Ground state of 12 particles with the Yukawa repulsion exp(−2r)/r in a 3D harmonic trap

12 identical classical particles move in 3 dimensions, each with the energy U = ρ²/2 at distance ρ from the centre. Each of the 66 pairs adds v = exp(−2r)/r, with r the straight-line distance. Enclose the lowest energy E₀ over all configurations.

Bounds are rounded outwards (lower ones down, upper ones up). Gaps come from the printed bounds.

The tangent in r² at r = 1.41 gives v ≥ 0.12301 − 0.040614r² (rounded outwards). As Σ_pairs r² ≤ 12 Σρ², each particle is left with U − 0.487368ρ² ≥ 0, and E₀ ≥ 8.11.

The best of 600 numerical descents (point group Ih), with its particles grouped by ρ, and with distances and energies from the unrounded positions:
particles | ρ | nearest r | ΣU | Σv within
12 | 1.028 | 1.081 | 6.341 | 3.762
The total, verified and rounded up, gives E₀ ≤ 10.103.

Let K(x, x′) = Σ_m K_m(ρ, ρ′) P_m(cos γ), with Legendre polynomials of the angle γ at the centre. If each K_m is a positive semidefinite form in a few functions of ρ, then Σ_ij K, with i = j included, is a sum of squares. Subtracting it and sharing the one-body terms among the pairs gives E₀ ≥ 66 min [v − 2K(x, x′) + W(x) + W(x′)] with W = [U − K(x, x)]/11. With functions adapted to the trial configuration above, a semidefinite program picks K at sampled positions, and the minimum is then bounded rigorously on small cells, and far out by the growth of U. Its dual, the relaxed optimum, is a pair distribution that no configuration need have. The table gives its (uncertified) particle count and mean ρ. Gaps are relative to 12a|v′(a)| = 4.05, with a = 1.08 the median nearest distance.
functions for m = 0, 1, … | relaxed optimum | lower bound | gap | seconds
3 1 1 | 12 at 0.93 | 8.84 | 31% | 5.1
4 2 1 1 | 12 at 0.97 | 9.656 | 11% | 6.2
4 2 2 1 1 1 | 12 at 1.01 | 9.987 | 2.9% | 6.1
5 3 3 2 2 1 1 1 | 12 at 0.99 | 10.072 | 0.77% | 7.3
5 4 3 3 2 2 2 1 1 0 1 | 12 at 0.99 | 10.073 | 0.74% | 7.7

A harmonic costs nothing on a thin shell where its own sum vanishes. On the trial's largest row, the unrounded angles give Σ_ij P_m(cos γ) = 0, 0, 0, 0, 0, 63.36, 0, 0, 0, 18.97 for m = 1 to 10. Of the best kernel's gap of 0.030 (with shares from unrounded values), 16% is the trial's Σ_ij K, led by m = 0 (16%). Passing from sampled positions to whole cells loses 2%, and the rest is pairs above the minimum.

In all, 10.073 ≤ E₀ ≤ 10.103, a gap of 0.74% against the tangent's 49%.